The order of the low levels of two electrons on charges 3/2, 1 and 1 (line, R = 2.5 bohr)

Two electrons move in the continuum around fixed point charges: X(1), X(2) and X(3) lie on a line in that order, with spacing R, where R = 2.5. In atomic units Ĥ = h₁ + h₂ + 1/r₁₂, with h = −∇²/2 − (3/2)/r_X(1) − 1/r_X(2) − 1/r_X(3). Energies omit the Coulomb energy among the centres, 1/2.5 + (3/2)/2.5 + (3/2)/5 = 1.3. The point group is C∞v, of whose rotations about the z axis only multiples of 45° are used to sort the states. Levels are numbered 1¹Σ⁺, 2¹Σ⁺, … in each sector. How much of their order can be proved?

Bounds are rounded outwards (lower ones down, upper ones up). Gaps come from the printed numbers.

The states of h below −0.278 are counted by the eigenvalues above 1 of its Birman–Schwinger kernel. Expanding that in 1518 Sturmians, with a bound on the rest, shows that eigenvalue number 32 is at most 0.981, so there are only 31: 11×σ + 6×π + 3×δ + φ. Gaussian orbitals |i⟩ approximate those, and 2×π + 3×σ more allow for correlation. Bounds on their residuals prove h ≥ Σ eᵢ|i⟩⟨i| − 0.278(1 − P), where P projects on all 38. These are the main ones used below, with their radius about the centre of charge, their mean inverse distance from each kind of centre (which shows where they sit) and their e:

orbital | √⟨r²⟩ | ⟨1/r_X(1)⟩ | ⟨1/r_X(2)⟩ | ⟨1/r_X(3)⟩ | e
1σ | 2.18 | 1.35 | 0.52 | 0.23 | −1.7626
2σ | 2.00 | 0.51 | 0.92 | 0.53 | −1.4159
3σ | 2.92 | 0.33 | 0.57 | 0.92 | −1.0762
1π | 2.85 | 0.39 | 0.43 | 0.27 | −0.8475
4σ | 4.0 | 0.38 | 0.33 | 0.22 | −0.6900
2π | 3.7 | 0.32 | 0.32 | 0.32 | −0.6383

Without repulsion a configuration has its bare energy, the sum of its e. A state with an electron outside P is only known to lie above −1.7626 − 0.278 = −2.0406, a ceiling on every bound from these orbitals. Bazley's projection restores part of the repulsion: by Cauchy–Schwarz, 1/r₁₂ is at least the operator that is (Q r₁₂ Q)⁻¹ on a set Q of configurations and 0 elsewhere, so that replacement lowers every level. Here Q holds all 1444 products, and the true Ĥ in the same space gives upper bounds (16 s). Each gap is relative to the level's distance below the one-electron ion at −1.762.

level | leading configuration (uncertified) | its bare energy | lower | upper | gap
1¹Σ⁺ | (1σ)² 53% | −1.7626 − 1.7626 = −3.5252 | −2.939 | −2.925 | 1.2%
1³Σ⁺ | 1σ 2σ 93% | −1.7626 − 1.4159 = −3.1785 | −2.861 | −2.857 | 0.37%
2¹Σ⁺ | 1σ 3σ 42% | −1.7626 − 1.0762 = −2.8388 | −2.707 | −2.681 | 2.8%
2³Σ⁺ | 1σ 3σ 91% | −1.7626 − 1.0762 = −2.8388 | −2.556 | −2.548 | 1.0%
3¹Σ⁺ | 1σ 3σ 47% | −1.7626 − 1.0762 = −2.8388 | −2.448 | −2.404 | 6.9%
4¹Σ⁺ | (2σ)² 82% | −1.4159 − 1.4159 = −2.8318 | −2.345 | −2.321 | 4.3%
1³Π | 1σ 1π 84% | −1.7626 − 0.8475 = −2.6101 | −2.294 | −2.289 | 0.95%
1¹Π | 1σ 1π 73% | −1.7626 − 0.8475 = −2.6101 | −2.279 | −2.272 | 1.4%
3³Σ⁺ | 1σ 4σ 75% | −1.7626 − 0.6900 = −2.4526 | −2.187 | −2.183 | 0.95%
5¹Σ⁺ | 1σ 4σ 56% | −1.7626 − 0.6900 = −2.4526 | −2.176 | −2.167 | 2.2%
4³Σ⁺ | 2σ 3σ 94% | −1.4159 − 1.0762 = −2.4921 | −2.164 | −2.151 | 3.3%
2³Π | 1σ 2π 72% | −1.7626 − 0.6383 = −2.4009 | −2.131 | −2.123 | 2.2%

The same calculation puts every other level at −2.119 or above, so exactly 5·1 + 1·2 + 4·3 + 2·6 = 31 states lie lower, counting each level's spin and spatial degeneracy. The proved order is 1¹Σ⁺ < 1³Σ⁺ < 2¹Σ⁺ < 2³Σ⁺ < 3¹Σ⁺ < 4¹Σ⁺ < 1³Π < 1¹Π < 3³Σ⁺ < 5¹Σ⁺ < 4³Σ⁺ < 2³Π. Repulsion puts 5¹Σ⁺ below 4³Σ⁺, although 1σ 4σ starts 0.0395 above 2σ 3σ.

Separate Temple–Lehmann bounds with correlated Gaussians narrow 1¹Σ⁺ to [−2.9271419, −2.9270676], 1³Σ⁺ to [−2.8575650, −2.8575315] and 1³Π to [−2.290572, −2.290257].

Where one configuration makes up at least half of both a triplet and a singlet of the same symmetry, the best of these enclosures test Hund's rule. The means are those of the pure configuration in each spin:

configuration | levels | ⟨r₁₂⟩ | ⟨1/r₁₂⟩ | singlet − triplet | lower level
1σ 1π | 1³Π, 1¹Π | 3.23, 3.00 | 0.365, 0.428 | [0.011257, 0.018572] | triplet
1σ 4σ | 3³Σ⁺, 5¹Σ⁺ | 3.77, 3.72 | 0.308, 0.359 | [0.007, 0.020] | triplet